Seven strictly correlated electrons in an exponential dot with a dome-shaped core

In the continuous plane, seven electrons have a density ρ that is the sum of a part ∝ (1 − r²/4)² for r < 2, holding 3, and a part ∝ exp(−0.4r), holding 4. Pairs at distance d repel with w = 1/d. V is the least mean repulsion of any plan, a joint distribution of the 7 positions with density ρ.

Bounds on V and on integrals are rounded outwards (lower ones down, upper ones up), and percentages come from the printed numbers unless stated otherwise. The tangent's constant term is rounded down.

For a closed-form bound, project each position stereographically to a unit vector X in three dimensions, with r = 1.3 on the equator. Then 1/d = cc′/|X − X′| for c² = 2.6/(1.69 + r²). By its tangent in |X − X′|² near 1.55², 1/|X − X′| is at least 0.6991 + 0.2685 X·X′. The pair sums are squares of Σc and ΣcX less self-terms, and a mean square is at least the squared mean. With ∫ρc ≥ 4.810, ∫ρc² ≤ 4.207 and |∫ρcX| ≥ 0.50, this gives V ≥ ½[0.6991(4.810² − 4.207) + 0.2685(0.50² − 4.207)] ≥ 6.08.

Upper bounds. The mean number N(r) within r is 1, 2, … at r = 0.662, 1.01, 1.38, 2.40, 4.20, 6.73. Cut ρ into 1400 thin annuli of equal weight, deal them into 200 equally likely configurations, optimize each one's angles and rotate it at random. Placing electrons at N(r) = t, 1 + t, 2 + t, … for 0 < t < 1 gives V ≤ 6.4224, the zigzag t, 2 − t, 2 + t, 4 − t, 4 + t, … gives 6.3431, and annealing the deal gives 6.3308 (2 s).

Lower bounds. Suppose w ≥ g = u(r) + u(r′) + Σ_{l≤L} K_l(r, r′) cos lθ at all radii and mutual angles θ, where each kernel K_l is positive semidefinite. Summed over all pairs and self-pairs, its term is a sum of squared multipole moments, which average at least those of ρ (zero for l > 0). So V ≥ 6∫ρu + ½∬ρρK₀ − ½Σ∫ρK_l(r, r). A semidefinite program finds g in 18 radial splines, and interval arithmetic checks it everywhere, lowering it slightly where needed. Gaps to the best plan are relative to its repulsion:
L | unknowns | V ≥ | gap | time | g at r = r′ = 1.7
0 | 171 | 5.3356 | 16% | 4 s | 0.293
1 | 342 | 6.2182 | 1.8% | 6 s | 0.399 + 0.122 cos θ
2 | 513 | 6.3195 | 0.18% | 8 s | 0.443 + 0.182 cos θ + 0.032 cos 2θ
3 | 684 | 6.3203 | 0.17% | 8 s | 0.445 + 0.185 cos θ + 0.034 cos 2θ + 0.001 cos 3θ
4 | 855 | 6.3206 | 0.16% | 10 s | 0.445 + 0.185 cos θ + 0.034 cos 2θ + 0.001 cos 3θ
Terms of g under 0.0005 in size are left out.

So 6.3206 ≤ V ≤ 6.3308. What follows is uncertified. In the best plan, multipole fluctuations account for 7% of the unrounded gap (l = 0), 7% (l = 1), 11% (l = 2) and 3% (l = 3). The rest is any other l, w − g on the plan's pairs, and discretization.

The bound's derivative approximates the Kantorovich potential v = δV/δρ; a trap −v would balance the repulsion. The last three columns are averages over the best plan, for an electron at r and for the count within r:
r | N(r) | ρ | v − v(12) | r² × outward force | distance to nearest neighbour | count's variance
0.28 | 0.20 | 0.78 | 3.18 | 0.05 | 1.3 | 0.16
0.5 | 0.60 | 0.71 | 3.01 | 0.22 | 1.3 | 0.24
0.75 | 1.24 | 0.60 | 2.77 | 0.58 | 1.3 | 0.18
0.97 | 1.89 | 0.49 | 2.54 | 1.00 | 1.3 | 0.35
1.2 | 2.55 | 0.36 | 2.30 | 1.46 | 1.3 | 0.29
1.5 | 3.24 | 0.19 | 2.02 | 1.97 | 1.5 | 0.18
2.1 | 3.82 | 0.044 | 1.57 | 2.76 | 2.0 | 0.14
3.2 | 4.46 | 0.028 | 1.05 | 3.66 | 2.8 | 0.25
4.4 | 5.10 | 0.018 | 0.710 | 4.19 | 3.9 | 0.15
6 | 5.77 | 0.0092 | 0.437 | 4.84 | 5.1 | 0.24
8.4 | 6.39 | 0.0035 | 0.197 | 5.38 | 7.0 | 0.24
12 | 6.81 | 0.00084 | 0 | 5.75 | 10 | 0.15

How closely the rounded series for g follow w at r = r′ = 1.7:
θ | w | L = 1 | L = 2 | L = 4
15° | 2.253 | 0.517 | 0.647 | 0.654
30° | 1.136 | 0.505 | 0.617 | 0.622
45° | 0.769 | 0.485 | 0.572 | 0.575
60° | 0.588 | 0.460 | 0.518 | 0.520
75° | 0.483 | 0.431 | 0.462 | 0.463
90° | 0.416 | 0.399 | 0.411 | 0.411
105° | 0.371 | 0.367 | 0.368 | 0.368
120° | 0.340 | 0.338 | 0.336 | 0.337
150° | 0.304 | 0.293 | 0.301 | 0.302
180° | 0.294 | 0.277 | 0.293 | 0.293

Each program's dual is a relaxed pair distribution. In any plan 7 + 2⟨Σ_{i<j} cos lθ⟩ is a mean square, but these distributions need to keep it nonnegative only for l ≤ L:
l | L = 1 | L = 2 | L = 4 | plan
1 | 0.1 | 0.4 | 0.4 | 0.4
2 | −24 | 1.1 | 1.0 | 0.5
3 | 21 | −4 | 1.4 | 3
4 | 23 | 22 | 22 | 12
5 | −6 | −4 | −0.5 | 1.5
6 | 4 | 18 | 11 | 14

Some of the plan's configurations, as radii and angles from the outermost, with their repulsion before rounding:
7.3 at 0°, 7.0 at 122°, 2.5 at 241°, 1.4 at 327°, 1.4 at 155°, 1.1 at 61°, 0.20 at 246°: repulsion 6.53
8.4 at 0°, 5.8 at 114°, 3.1 at 244°, 1.6 at 337°, 1.2 at 163°, 0.93 at 66°, 0.35 at 263°: repulsion 6.43
9.1 at 0°, 5.3 at 113°, 3.4 at 246°, 1.7 at 345°, 1.2 at 169°, 0.82 at 71°, 0.46 at 272°: repulsion 6.33
12 at 0°, 4.7 at 127°, 3.2 at 257°, 2.1 at 6°, 1.0 at 186°, 0.77 at 83°, 0.55 at 299°: repulsion 6.23
11 at 0°, 4.3 at 116°, 3.9 at 247°, 1.9 at 0°, 1.0 at 180°, 0.69 at 76°, 0.63 at 286°: repulsion 6.21